Raising a lower bound with batches of operators: 6 electrons in 6 orbitals of carbonyl selenide with its O–C–Se angle at 140°

Carbonyl selenide (COSe, SMILES O=C=[Se]), with its O–C–Se angle set to 140°. It lies in the xy plane. Bond lengths in Å: O–C 1.15; C–Se 1.67. We keep 6 electrons in 6 localized RHF/def2-SVP orbitals, and freeze the other 42. Filled in the mean field: 1 = σ(O–C), 2 = π(O–C), 3 = πz(O–C). Empty: 4 = πz*(O–C–Se), 5 = σ*(O–C–Se), 6 = σ*(O–C).

Let a_p and b_p remove an up and a down electron from orbital p, and E_pq = a_p†a_q + b_p†b_q. Then H = Σ h_pq E_pq + ½ Σ (pq|rs) (E_pq E_rs − δ_qr E_ps) is defined by these rounded integrals, with h_pq = h_qp and (pq|rs) = (qp|rs) = (rs|pq). Any others are set to zero. That can drop small repulsion integrals, apart from their mean field, which we add to h. With that and the rounding, this H is only a model of the active space. Energies are in millihartree.
h11 = −4886, h22 = −3710, h33 = −3728, h44 = −2611, h55 = −2616, h66 = −2929, h15 = −19, h16 = −498, h25 = −448, h26 = 54, h34 = −442, h56 = 103
(11|11) = 937, (11|22) = 678, (11|33) = 682, (11|44) = 534, (11|55) = 546, (11|66) = 780, (22|22) = 645, (22|33) = 594, (22|44) = 450, (22|55) = 485, (22|66) = 612, (33|33) = 657, (33|44) = 478, (33|55) = 456, (33|66) = 613, (44|44) = 500, (44|55) = 465, (44|66) = 526, (55|55) = 511, (55|66) = 532, (66|66) = 724
(12|12) = 92, (13|13) = 92, (14|14) = 24, (15|15) = 29, (16|16) = 163, (23|23) = 28, (25|25) = 121, (26|26) = 44, (34|34) = 120, (36|36) = 37, (45|45) = 20, (46|46) = 43, (56|56) = 42
(11|16) = 103, (11|25) = 66, (11|34) = 65, (11|56) = 28, (22|15) = 20, (22|16) = 100, (22|25) = 113, (22|26) = −17, (22|34) = 96, (33|16) = 107, (33|25) = 101, (33|26) = −19, (33|34) = 119, (44|16) = −16, (44|25) = −15, (44|34) = −21, (55|25) = −19, (66|12) = −18, (66|16) = 67, (66|25) = 41, (66|34) = 43
(12|25) = 20, (12|56) = 48, (13|36) = 18, (13|46) = 51, (14|36) = 27, (15|16) = 22, (15|25) = 20, (15|26) = 23, (15|34) = 18, (16|25) = 104, (16|26) = −32, (16|34) = 106, (25|26) = −25, (25|34) = 97, (26|34) = −24

E₀ is the lowest energy of this finite-basis H for 6 electrons with total spin 0. ⟨H⟩ is linear in the moments γ_pq = ⟨E_pq⟩ and Γ(pq|rs) = ⟨E_pq E_rs⟩ − δ_qr γ_ps, the spin-free one- and two-electron reduced density matrices (RDMs). As H is real, we can take the state to be real, with γ_pq = γ_qp and Γ(pq|rs) = Γ(rs|pq) = Γ(qp|sr). Minimizing ⟨H⟩ over all values of the moments that meet a chosen set of necessary conditions is a semidefinite program, and gives a lower bound (the variational 2-RDM method, or bootstrap).

Our operators are the excitations E_pq, the triplet excitations M_pq = √6 b_p†a_q, the singlet pairs S_pq = b_q a_p + b_p a_q, the triplet pairs T_pq = √6 a_q a_p, the hole pairs S† and T†, and c_p = √2 a_p and c†. The square roots only clear fractions. Averaging a state over all directions of its spin leaves γ and Γ unchanged, so we always do so, for trial states too. Then γ and Γ determine the averages of our operators' products.

The N-representability conditions that we impose are:
- Sum rules, two for the number of electrons and one for the total spin: Σ γ_pp = 6, Σ_r Γ(pq|rr) = 5γ_pq and Σ_r Γ(pr|rq) = −γ_pq.
- Box bounds: 0 ≤ γ_pp ≤ 2, 0 ≤ Γ(pp|qq) ≤ 4, and any other γ is within ±1 and Γ within ±2.
- ⟨A†A⟩ ≥ 0 for each single operator A above.
- The square O†O has ⟨O†O⟩ ≥ 0 for every real combination O of the operators in a chosen basis, so that their moment matrix ⟨A†B⟩ is positive semidefinite. It has a block for each type of operator, and the constant 1 counts as type E. Complete blocks give the P (S, T), Q (S†, T†) and G (E, M) conditions.

This H is small enough to diagonalize, so we do that first. To make a trial state, we take the main kets of the exact lowest state, and optimize and round their amplitudes. This trial state, which we don't normalize, gives an upper bound. In its kets, pq creates the singlet pair a_p†b_q† + a_q†b_p†, and pp creates a_p†b_p†.
ψ = 500|11 22 33⟩ − 46|11 22 44⟩ − 45|11 33 55⟩ − 32|11 25 34⟩ − 21|22 33 66⟩ − 18|11 22 34⟩ − 11|11 25 33⟩ + 11|11 33 56⟩ − 11|11 33 66⟩ − 11|16 22 34⟩ − 11|16 25 33⟩ − 8|11 22 66⟩ − 8|11 25 44⟩ + 8|11 26 34⟩ + 8|13 22 46⟩ − 7|11 34 55⟩ + 7|12 33 56⟩ − 6|12 33 66⟩ + 5|11 44 55⟩ − 4|22 33 44⟩ − 4|22 33 55⟩ − 3|16 22 44⟩ + 3|16 25 44⟩ − 3|16 33 55⟩ + 3|16 34 55⟩ + 3|22 44 66⟩ + 3|33 55 66⟩ − 2|15 22 34⟩ + 2|16 44 55⟩ − 2|22 33 56⟩ + 2|25 34 66⟩ − |16 25 34⟩
Its energy is U ≈ −15100.316, and its correlation energy, counted from its first ket, is 83. The orbitals hold 1.99, 1.96, 1.96, 0.04, 0.04 and 0.02 electrons, each rounded separately. By the gap we mean U minus the lower bound, and by a gain or loss a rise or fall of the lower bound. We also solve with complete blocks beforehand, and use that bound and E₀ to judge our progress and decide when to stop.

We start with these operators in the basis:
Complete blocks: S, T
The bound is then −15748.

For a large molecule, one solve for each operator is too slow, so here we add batches of up to 6. A candidate is an operator or small group that would give its block a negative eigenvalue at the minimizer, and its square is that of the lowest eigenvector. In each round we shortlist up to 80 candidates, by cheap estimates that use ψ. Choices are made before rounding, and ties or very near ties are broken arbitrarily. Gains, losses and computed bounds follow from the rounded gaps, so a very small gain or loss shows as zero. Moments, matrix entries, weights and other diagnostics are each rounded from unrounded values, so they can disagree in the last digits, or show as zero when small. Numbers are computed in floating point unless they are called proved. Proved bounds are rounded outwards, and the windows between them come from the printed numbers, as do percentages. By the minimizer we mean the optimal moments, taken near their analytic centre if they aren't unique.

If a square averages to −v at the minimizer, forcing it up to zero should raise the bound by about kv²/2, where k is its stiffness. A new operator often gains more than that, since it allows other squares too. One extra solve gives the stiffness of every square: 1/k = gᵀ(∇²Φ)⁻¹g, where g is the gradient of that average with respect to the independent moments, and Φ = −μ Σ log det is the interior-point solver's barrier, summed over the blocks and scalar inequalities, at the central path's point with μ = gap/200.

Candidates can overlap, if they push the minimizer the same way. With C_ij = g_iᵀ(∇²Φ)⁻¹g_j, the overlap of two is C_ij/√(C_ii C_jj), and a batch's joint estimate is the maximum of w·v − wᵀCw/2 over weights w ≥ 0. We fill batches in several ways: by violation per operator, by estimate per operator, by whatever adds most to the joint estimate per operator, and by estimate within each of the two most promising blocks, if that gives a full batch that is new. To offset the factors √6, we divide the violations in blocks M, T and T† by 3 before comparing them. We then solve again for each batch and keep the best. The gains of single candidates and pairs are shown only for comparison, and the pairs are mostly those with the lowest and highest overlaps.

The dual solution is a certificate: it writes ⟨H⟩ as the bound plus nonnegative terms, such as weighted squares. A term's slack is its value in ψ, so the slacks add up to the gap and show where the bound, or ψ, falls short. In a tight certificate, an operator's square can therefore have a large weight only if the operator nearly annihilates ψ. A certificate's split into squares isn't unique, so squares that we quote in different places can come from different splits.

Round 1. The gap is 648.
Slack in each block or other part of the certificate, leaving out any that rounds to zero: single operators 8, S 439, T 201.
Terms with most slack, taking at most one from each block: the square of S11 + 0.58 S66 + 0.55 S22 + 0.55 S33 + … with weight 46 has 265; the square of T45 − 0.47 T23 + 0.42 T35 − 0.32 T36 + … with weight 84 has 81.
The off-diagonal moments that lower the minimizer's energy most, relative to ψ, are Γ(13|13) = −1.83 (0.00 in ψ; coefficient 92 in ⟨H⟩, counting every term with this moment), Γ(12|12) = −1.80 (0.00 in ψ; coefficient 92 in ⟨H⟩), Γ(16|34) = −0.88 (−0.12 in ψ; coefficient 212 in ⟨H⟩) and Γ(25|34) = −0.92 (−0.25 in ψ; coefficient 194 in ⟨H⟩).
The candidates in any of the batches:
add | lowest eigenvector of the enlarged matrix | eigenvalue −v | eigenvector's square in ψ | k | kv²/2 | gain
E12, E21 | 0.7 E12 + 0.7 E21 | −1.7 | 0.03 | 130 | 188 | 69
E12, E21, E33 | 0.7 E12 + 0.6 E21 + 0.4 E33 | −2.8 | 0.61 | 13 | 51 | 75
E13, E31 | 0.7 E13 + 0.7 E31 | −1.8 | 0.03 | 140 | 227 | 78
E23, E32 | 0.7 E32 − 0.7 E23 | −1.7 | 0.03 | 44 | 64 | 25
M12, M21 | 0.7 M12 − 0.7 M21 | −5.2 | 0.08 | 16 | 216 | 68
M13, M31 | 0.7 M13 − 0.7 M31 | −5.3 | 0.08 | 17 | 239 | 78
M23, M32 | 0.7 M32 + 0.7 M23 | −4.7 | 0.09 | 5.6 | 62 | 22
S11†, S33† | 0.7 S11† + 0.7 S33† | −3.4 | 0.03 | 47 | 272 | 73
T15†, T25† | 0.7 T15† − 0.7 T25† | −1.3 | 0.04 | 19 | 16 | 5
Some pairs of them:
one | other | overlap | gain from both
E12, E21 | M12, M21 | 0.94 | 70
E13, E31 | M13, M31 | 0.94 | 79
E13, E31 | T15†, T25† | −0.10 | 84
E23, E32 | T15†, T25† | 0.00 | 34
The batches:
filled by | candidates | sum of estimates | joint estimate | gain
most violated | S11†, S33†; E12, E21, E33 | 323 | 320 | 164
highest estimates | S11†, S33†; M13, M31; E13, E31 | 738 | 272 | 79
best joint estimate | S11†, S33†; M12, M21; T15†, T25† | 504 | 517 | 164
block M only | M13, M31; M12, M21; M23, M32 | 517 | 467 | 209
block E only | E13, E31; E12, E21; E23, E32 | 479 | 439 | 212
We keep E12, E13, E21, E23, E31 and E32. Since E31 puts an electron into the nearly full πz(O–C), it nearly annihilates ψ, and its square averages to only 0.043 there. The new certificate has E31 in the square of E13 + 0.42 E31 + 0.13 E32 + 0.05 E23, with weight 93, and its cross terms with E31 supply 78 of the coefficient 92 of Γ(13|13) in ⟨H⟩.

Round 2. The gap is 436.
Slack by part: single operators 4, E 6, S 209, T 217.
Terms with most slack: the square of T45 − 0.52 T23 + 0.36 T35 − 0.34 T36 + … with weight 76 has 92; the square of S66 + 0.7 S55 − 0.58 S56 + 0.5 S22 + … with weight 51 has 47.
The candidates in any of the batches:
add | eigenvector | −v | in ψ | k | kv²/2 | gain
E14 | 0.7 E14 − 0.7 E13 − 0.2 E23 − 0.07 E31 + … | −0.36 | 0.006 | 52 | 3 | 5
E15 | 0.8 E12 + 0.6 E15 + 0.1 E21 | −0.27 | 0.010 | 75 | 3 | 4
E24 | 0.8 E13 + 0.6 E24 + 0.1 E23 + … | −0.52 | 0.013 | 47 | 6 | 7
E25 | 0.8 E12 + 0.6 E25 + 0.3 E21 | −0.25 | 0.031 | 130 | 4 | 3
E26 | 0.7 E12 − 0.6 E26 + 0.4 E21 | −0.19 | 0.016 | 230 | 4 | 4
E34 | 0.8 E12 − 0.7 E34 + … | −1.0 | 0.04 | 48 | 24 | 13
E35 | 0.7 E35 − 0.7 E32 − 0.2 E23 − 0.06 E13 + … | −0.51 | 0.013 | 47 | 6 | 8
E43 | 0.9 E21 − 0.5 E43 + 0.1 E12 | −0.39 | 0.51 | 57 | 4 | 5
S12†, S15†, S22† | 0.6 S22† − 0.6 S12† + 0.5 S15† | −1.1 | 0.02 | 25 | 15 | 14
S13†, S14†, S23† | 0.6 S14† − 0.6 S13† − 0.5 S23† | −0.77 | 0.007 | 84 | 25 | 12
T14†, T23† | 0.8 T14† − 0.6 T23† | −1.5 | 0.03 | 16 | 18 | 10
Some pairs of them:
one | other | overlap | gain from both
E25 | E35 | −0.30 | 15
E25 | S13†, S14†, S23† | −0.04 | 16
E34 | E43 | 0.95 | 13
E34 | T14†, T23† | 0.84 | 13
The batches:
filled by | candidates | sum of estimates | joint estimate | gain
most violated | E34; E24; E35; E43; E14; E15 | 46 | 34 | 24
highest estimates | E34; T14†, T23†; S13†, S14†, S23† | 67 | 47 | 20
best joint estimate | E34; E14; S12†, S15†, S22†; E35 | 48 | 54 | 37
block E only | E34; E24; E35; E43; E25; E26 | 48 | 40 | 42
block S† only | S13†, S14†, S23†; S12†, S15†, S22† | 40 | 36 | 26
We keep E24, E25, E26, E34, E35 and E43.

Round 3. The gap is 394.
Off the diagonal, the energy is lowered most by Γ(25|33) = −0.75 (−0.06 in ψ; coefficient 202 in ⟨H⟩), Γ(16|34) = −0.74 (−0.12 in ψ; coefficient 212 in ⟨H⟩), Γ(16|25) = −0.61 (−0.12 in ψ; coefficient 208 in ⟨H⟩) and Γ(25|34) = −0.78 (−0.25 in ψ; coefficient 194 in ⟨H⟩).
The candidates in any of the batches:
add | eigenvector | −v | in ψ | k | kv²/2 | gain
E16 | 0.7 E16 + 0.4 E43 + 0.4 E25 − 0.2 E26 + … | −0.67 | 0.24 | 240 | 54 | 78
E22 | 0.6 E12 − 0.4 E25 + 0.4 E21 − 0.3 E22 + … | −0.44 | 0.50 | 97 | 9 | 19
E22, E33 | 0.6 E33 + 0.5 E12 − 0.5 E22 + 0.4 E21 + … | −2.1 | 0.07 | 17 | 37 | 44
E44 | 0.7 E25 + 0.4 E43 + 0.4 E34 − 0.4 E44 + … | −0.061 | 0.26 | 1200 | 2 | 4
E52 | 0.6 E34 + 0.6 E25 + 0.4 E52 + 0.3 E43 + … | −0.37 | 0.26 | 680 | 47 | 36
E55 | 0.6 E12 − 0.5 E55 + 0.4 E25 + 0.3 E21 + … | −0.28 | 0.10 | 210 | 8 | 26
E61 | 0.6 E34 + 0.6 E25 + 0.4 E61 + 0.4 E43 + … | −0.38 | 0.37 | 420 | 30 | 38
S11†, S66† | S11† + 0.3 S66† | −0.27 | 0.19 | 350 | 13 | 14
S12†, S22† | 0.7 S12† − 0.7 S22† | −1.7 | 0.03 | 14 | 20 | 10
S13†, S23† | 0.8 S13† + 0.7 S23† | −0.94 | 0.006 | 32 | 14 | 6
Some pairs of them:
one | other | overlap | gain from both
E16 | E44 | −0.23 | 91
E22 | S12†, S22† | 0.77 | 22
E22, E33 | S13†, S23† | 0.73 | 44
E55 | S12†, S22† | −0.04 | 33
The batches:
filled by | candidates | sum of estimates | joint estimate | gain
most violated | E22, E33; S12†, S22†; E16; E61 | 141 | 92 | 168
highest estimates | E16; E52; E61; E22, E33; E55 | 176 | 131 | 272
best joint estimate | E16; E52; E44; E22; E61; E55 | 150 | 142 | 274
block S† only | S12†, S22†; S13†, S23†; S11†, S66† | 47 | 39 | 25
We keep E16, E22, E44, E52, E55 and E61.

Round 4. The gap is 120.4.
Terms with most slack: the square of S15 − 0.75 S56 − 0.73 S12 − 0.72 S25 + … with weight 28 has 30; the square of E16 + 0.89 E34 + 0.69 E25 − 0.52 E44 + … with weight 149 has 13.
Off the diagonal, the energy is lowered most by Γ(25|33) = −0.57 (−0.06 in ψ; coefficient 202 in ⟨H⟩), Γ(33|34) = −0.34 (−0.06 in ψ; coefficient 238 in ⟨H⟩) and γ25 = 0.03 (−0.02 in ψ; coefficient −896 in ⟨H⟩).
The candidates in any of the batches:
add | eigenvector | −v | in ψ | k | kv²/2 | gain
E11 | 0.5 E11 − 0.5 E25 − 0.5 E22 − 0.3 E34 + … | −0.72 | 0.091 | 93 | 24 | 31.2
E14 | 0.7 E14 − 0.5 E13 − 0.4 E23 − 0.3 E32 + … | −0.26 | 0.009 | 52 | 1.8 | 8.1
E15 | 0.8 E15 + 0.4 E25 + 0.2 E21 + 0.2 E43 + … | −0.45 | 0.13 | 170 | 17 | 23.4
E33 | 0.6 E33 − 0.4 E22 + 0.4 E25 + 0.3 E12 + … | −0.78 | 0.10 | 19 | 5.8 | 18.8
M12, M15 | 0.7 M12 + 0.7 M15 | −1.1 | 0.02 | 56 | 34 | 28.1
M13, M14 | 0.7 M14 + 0.7 M13 | −0.73 | 0.019 | 65 | 17 | 12.6
M32, M35 | 0.7 M32 − 0.7 M35 | −0.95 | 0.038 | 33 | 15 | 12.9
S12†, S15† | 0.7 S15† − 0.7 S12† | −0.48 | 0.007 | 270 | 31 | 21.6
S12†, S15†, S25† | 0.7 S12† − 0.5 S15† + 0.4 S25† | −0.60 | 0.013 | 240 | 43 | 29.5
S13†, S14† | 0.7 S13† − 0.7 S14† | −0.46 | 0.007 | 280 | 30 | 15.5
S33†, S34† | 0.8 S33† + 0.6 S34† | −0.50 | 0.020 | 110 | 14 | 10.8
Some pairs of them:
one | other | overlap | gain from both
E11 | S13†, S14† | −0.01 | 41.1
M12, M15 | S12†, S15† | 0.82 | 28.3
M13, M14 | S13†, S14† | 0.78 | 15.5
S12†, S15†, S25† | S13†, S14† | −0.43 | 49.6
The batches:
filled by | candidates | sum of estimates | joint estimate | gain
most violated | E33; E11; E15; E14; S33†, S34† | 62.6 | 79 | 79.6
highest estimates | E11; E15; M12, M15; S12†, S15† | 106 | 47 | 57.8
best joint estimate | E11; S33†, S34†; S12†, S15†, S25† | 81 | 89 | 59.2
block S† only | S12†, S15†; S13†, S14†; S33†, S34† | 75 | 88 | 43.3
block M only | M12, M15; M13, M14; M32, M35 | 66 | 79 | 46.2
We keep E11, E14, E15, E33, S33† and S34†.

Round 5. The gap is 40.8.
Terms with most slack: the square of E16 + 0.75 E25 + 0.75 E34 − 0.51 E26 + … with weight 172 has 7; the square of S66 + 0.68 S16 + 0.32 S44 + 0.25 S55 + … with weight 78 has 7.
The candidates in any of the batches:
add | eigenvector | −v | in ψ | k | kv²/2 | gain
E36 | 0.7 E36 + 0.7 E13 + 0.1 E23 + 0.09 E35 + … | −0.17 | 0.007 | 350 | 5.1 | 5.3
E46 | 0.6 E46 + 0.6 E13 + 0.5 E31 − 0.1 E35 + … | −0.051 | 0.0077 | 2000 | 2.6 | 3.9
E51 | 0.8 E15 + 0.4 E34 + 0.3 E26 + 0.1 E51 + … | −0.018 | 0.019 | 4700 | 0.8 | 1.9
E56 | 0.6 E56 + 0.5 E12 + 0.4 E21 + 0.3 E11 + … | −0.044 | 0.0078 | 2000 | 1.9 | 3.6
E62 | 0.7 E34 − 0.5 E26 + 0.3 E16 − 0.1 E62 + … | −0.022 | 0.017 | 9500 | 2.3 | 5.1
E64 | 0.7 E13 + 0.6 E64 + 0.4 E31 + 0.1 E14 + … | −0.054 | 0.0092 | 2200 | 3.2 | 5.9
E65 | 0.7 E12 + 0.6 E65 + 0.3 E11 + 0.3 E21 + … | −0.054 | 0.0063 | 2100 | 3.1 | 5.9
M13, M36 | 0.7 M13 − 0.7 M36 | −0.43 | 0.020 | 44 | 4.1 | 3.1
S16† | 0.7 S33† + 0.7 S16† + 0.1 S34† | −0.31 | 0.022 | 110 | 5.3 | 4.6
S22† | 0.7 S33† + 0.7 S22† + 0.2 S34† | −0.16 | 0.034 | 58 | 0.7 | 1.1
S26† | 0.8 S33† + 0.6 S26† + 0.3 S34† | −0.062 | 0.029 | 62 | 0.1 | 0.2
Some pairs of them:
one | other | overlap | gain from both
E36 | M13, M36 | 0.94 | 5.3
E51 | M13, M36 | −0.12 | 5.2
E56 | M13, M36 | −0.29 | 7.5
M13, M36 | S16† | 0.96 | 4.6
The batches:
filled by | candidates | sum of estimates | joint estimate | gain
most violated | S16†; E36; S22†; M13, M36; S26† | 15.3 | 6.4 | 8.3
highest estimates | S16†; E36; E64; E65; E46; E62 | 21.6 | 15 | 19.8
best joint estimate | S16†; E65; E62; E46; E56; E51 | 16.0 | 16 | 20.9
block E only | E36; E64; E65; E46; E62; E56 | 18.2 | 16 | 21.0
We keep E36, E46, E56, E62, E64 and E65.

Round 6. The gap is 19.76.
Slack by part: single operators 0.6, E 8.2, S 9.8, T 1.2.
Terms with most slack: the square of S66 + 0.82 S55 + 0.74 S56 + 0.69 S44 + … with weight 56 has 4.1; the square of E25 + 0.97 E34 + 0.51 E16 − 0.41 E11 + … with weight 119 has 1.8.
Off the diagonal, the energy is lowered most by γ16 = 0.017 (0.009 in ψ; coefficient −996 in ⟨H⟩), Γ(34|34) = −0.24 (−0.18 in ψ; coefficient 120 in ⟨H⟩) and Γ(14|36) = −0.13 (0.01 in ψ; coefficient 54 in ⟨H⟩).
The candidates in any of the batches:
add | eigenvector | −v | in ψ | k | kv²/2 | gain
E41 | 0.6 E14 + 0.6 E36 − 0.4 E35 + 0.1 E41 + … | −0.024 | 0.025 | 2700 | 0.78 | 1.50
E45 | 0.6 E32 + 0.6 E45 + 0.5 E23 + 0.1 E35 + … | −0.024 | 0.0093 | 2600 | 0.75 | 1.32
E51 | 0.8 E15 + 0.4 E26 + 0.4 E34 + 0.09 E51 + … | −0.015 | 0.019 | 7000 | 0.79 | 1.72
E54 | 0.6 E23 + 0.6 E54 + 0.5 E32 + 0.2 E24 + … | −0.024 | 0.0089 | 2300 | 0.66 | 1.15
E63 | 0.8 E14 + 0.4 E36 + 0.3 E24 + 0.08 E63 + … | −0.014 | 0.012 | 6500 | 0.64 | 1.21
E66 | 0.6 E11 + 0.5 E66 − 0.3 E33 − 0.3 E22 + … | −0.014 | 0.0029 | 9100 | 0.89 | 1.33
S11† | 0.7 S11† + 0.6 S33† + 0.3 S34† | −0.022 | 0.018 | 380 | 0.09 | 0.21
S22† | 0.7 S33† + 0.7 S22† + 0.3 S34† | −0.077 | 0.031 | 170 | 0.50 | 0.71
S44† | S33† + 0.2 S34† + 0.1 S44† | −0.022 | 0.0054 | 540 | 0.13 | 0.25
Some pairs of them:
one | other | overlap | gain from both
E41 | E63 | 0.46 | 2.29
E41 | S44† | −0.21 | 1.89
E45 | E54 | 0.94 | 1.54
E63 | S11† | −0.05 | 1.43
The batches:
filled by | candidates | sum of estimates | joint estimate | gain
most violated | S22†; E54; E45; E41; S44†; S11† | 2.91 | 1.8 | 4.39
highest estimates | E66; E51; E41; E45; E54; E63 | 4.51 | 2.8 | 6.33
best joint estimate | E66; E51; E45; E63; S22†; E41 | 4.35 | 3.1 | 6.20
We keep E41, E45, E51, E54, E63 and E66.

Round 7. The gap is 13.43.
Terms with most slack: the square of S66 + 0.38 S55 + 0.31 S44 + 0.28 S56 + … with weight 131 has 1.9; the square of E16 + 0.77 E25 + 0.76 E34 − 0.28 E44 + … with weight 237 has 1.5.
Off the diagonal, the energy is lowered most by Γ(16|16) = −0.14 (−0.08 in ψ; coefficient 163 in ⟨H⟩), γ16 = 0.017 (0.009 in ψ; coefficient −996 in ⟨H⟩) and Γ(25|25) = −0.22 (−0.17 in ψ; coefficient 121 in ⟨H⟩).
The candidates in any of the batches:
add | eigenvector | −v | in ψ | k | kv²/2 | gain
E42 | 0.9 E35 − 0.3 E36 − 0.2 E24 − 0.09 E42 + … | −0.013 | 0.0044 | 3900 | 0.33 | 0.50
E53 | 0.9 E24 + 0.4 E14 − 0.3 E35 − 0.09 E53 + … | −0.011 | 0.0054 | 5000 | 0.30 | 0.50
S11†, S22†, S55†, S66† | 0.7 S22† + 0.6 S11† + 0.4 S33† + 0.1 S34† + … | −0.083 | 0.015 | 230 | 0.79 | 2.63
S11†, S44† | 0.8 S33† + 0.6 S11† + 0.1 S34† + 0.1 S44† | −0.039 | 0.011 | 500 | 0.38 | 0.70
S44† | S33† + 0.2 S34† + 0.1 S44† | −0.017 | 0.0036 | 610 | 0.09 | 0.11
T16†, T34† | 0.8 T16† + 0.5 T34† | −0.0034 | 0.0014 | 7100 | 0.04 | 0.10
Some pairs of them:
one | other | overlap | gain from both
E42 | E53 | 0.35 | 0.85
E42 | T16†, T34† | 0.26 | 0.54
S11†, S22†, S55†, S66† | S44† | 0.30 | 3.39
S11†, S44† | T16†, T34† | −0.46 | 0.96
The batches:
filled by | candidates | sum of estimates | joint estimate | gain
most violated | S11†, S22†, S55†, S66†; S44†; E42 | 1.21 | 1.2 | 3.69
highest estimates | E42; E53; S11†, S22†, S55†, S66† | 1.42 | 1.3 | 3.51
best joint estimate | E42; S11†, S44†; T16†, T34†; E53 | 1.05 | 1.1 | 1.81
We keep E42, S11†, S22†, S44†, S55† and S66†. To see why E35 and E42 go together, note that E35|11 25 34⟩ = −E42|11 22 33⟩. These kets have amplitudes −32 and 500 in ψ, so they cancel in E35 − 0.064 E42. Its square averages to 0.0014 in ψ, against 0.0093 for E35 alone. The new certificate has E42 in the square of E36 − 0.94 E35 + 0.48 E46 + 0.09 E42 + …, with weight 29.

Round 8. The gap is 9.74.
Slack by part: single operators 0.2, E 4.8, S 3.9, S† 0.2, T 0.6.
The candidates in any of the batches:
add | eigenvector | −v | in ψ | k | kv²/2 | gain
E53 | 0.8 E24 + 0.3 E14 + 0.3 E35 − 0.08 E53 + … | −0.0091 | 0.0038 | 6400 | 0.26 | 0.40
M16, M34, M43, M61 | 0.7 M34 + 0.7 M16 − 0.1 M43 − 0.07 M61 | −0.031 | 0.012 | 1100 | 0.53 | 0.62
M22, M55 | 0.7 M22 + 0.7 M55 | −0.0049 | 0.0058 | 1800 | 0.02 | 0.02
S12† | 0.8 S12† + 0.5 S22† − 0.3 S11† + 0.08 S34† + … | −0.0074 | 0.0033 | 1200 | 0.03 | 0.03
Some pairs of them:
one | other | overlap | gain from both
E53 | M16, M34, M43, M61 | 0.18 | 0.93
E53 | M22, M55 | 0.29 | 0.40
M22, M55 | S12† | −0.14 | 0.06
The batches:
filled by | candidates | sum of estimates | joint estimate | gain
most violated | E53; S12†; M16, M34, M43, M61 | 0.82 | 0.73 | 0.99
highest estimates | E53; M16, M34, M43, M61; S12† | 0.82 | 0.73 | 0.99
best joint estimate | E53; M16, M34, M43, M61; S12† | 0.82 | 0.73 | 0.99
block M only | M16, M34, M43, M61; M22, M55 | 0.55 | 0.54 | 0.71
We keep E53, M16, M34, M43, M61 and S12†. Note that E24|11 25 34⟩ = −E53|11 22 33⟩. These kets have amplitudes −32 and 500 in ψ, so they cancel in E24 − 0.064 E53. Its square averages to 0.0019 in ψ, against 0.010 for E24 alone.

With 48 operators added, the bound is −15109.07 and the gap is 8.75. We stop here to keep the program small.

To judge what completing one block would gain, we can add up kv²/2 over the negative eigenvectors that it would have at the last minimizer:
block | lowest eigenvalue | Σ kv²/2 | gain
E | 0 | 0 | 0.00
M | −0.041 | 1.5 | 2.48
S† | −0.010 | 0.27 | 0.81
T† | −0.0031 | 0.09 | 0.26
Completing every block, which gives all of P, Q and G, would leave a gap of 5.69. Adding the T1 and T2 conditions as well, ⟨O†O + OO†⟩ ≥ 0 for every cubic O, would leave 1.055.

The sum-of-squares certificate for the conditions that we chose, rounded to rational numbers and verified in exact arithmetic, proves E₀ ≥ −15109.07. These are some of its main squares:
weight | operator | slack
591 | E16 + 0.24 E25 + 0.23 E34 − 0.18 E44 + … | 0.8
177 | E34 + 0.43 E25 − 0.24 E55 − 0.18 E44 + … | 0.7
168 | E13 + 0.55 E64 + 0.12 E36 − 0.12 E45 + … | 0.3
140 | S66 − 0.27 S16 + 0.1 S44 + 0.08 S55 + … | 0.4
126 | E25 − 0.38 E26 − 0.19 E44 + 0.14 E21 + … | 0.4
74 | S55 − 0.34 S25 + 0.1 S22 + 0.09 S44 + … | 0.2
Since E16 puts an electron into the nearly full σ(O–C), it nearly annihilates ψ, and its square averages to only 0.018 there.

With the trial state, we have proved −15109.07 ≤ E₀ ≤ −15100.31, a window of 8.76, or 11% of ψ's correlation energy. Our earlier diagonalization gave E₀ ≈ −15101.10, so the lower bound is off by 7.97 and the upper by 0.79.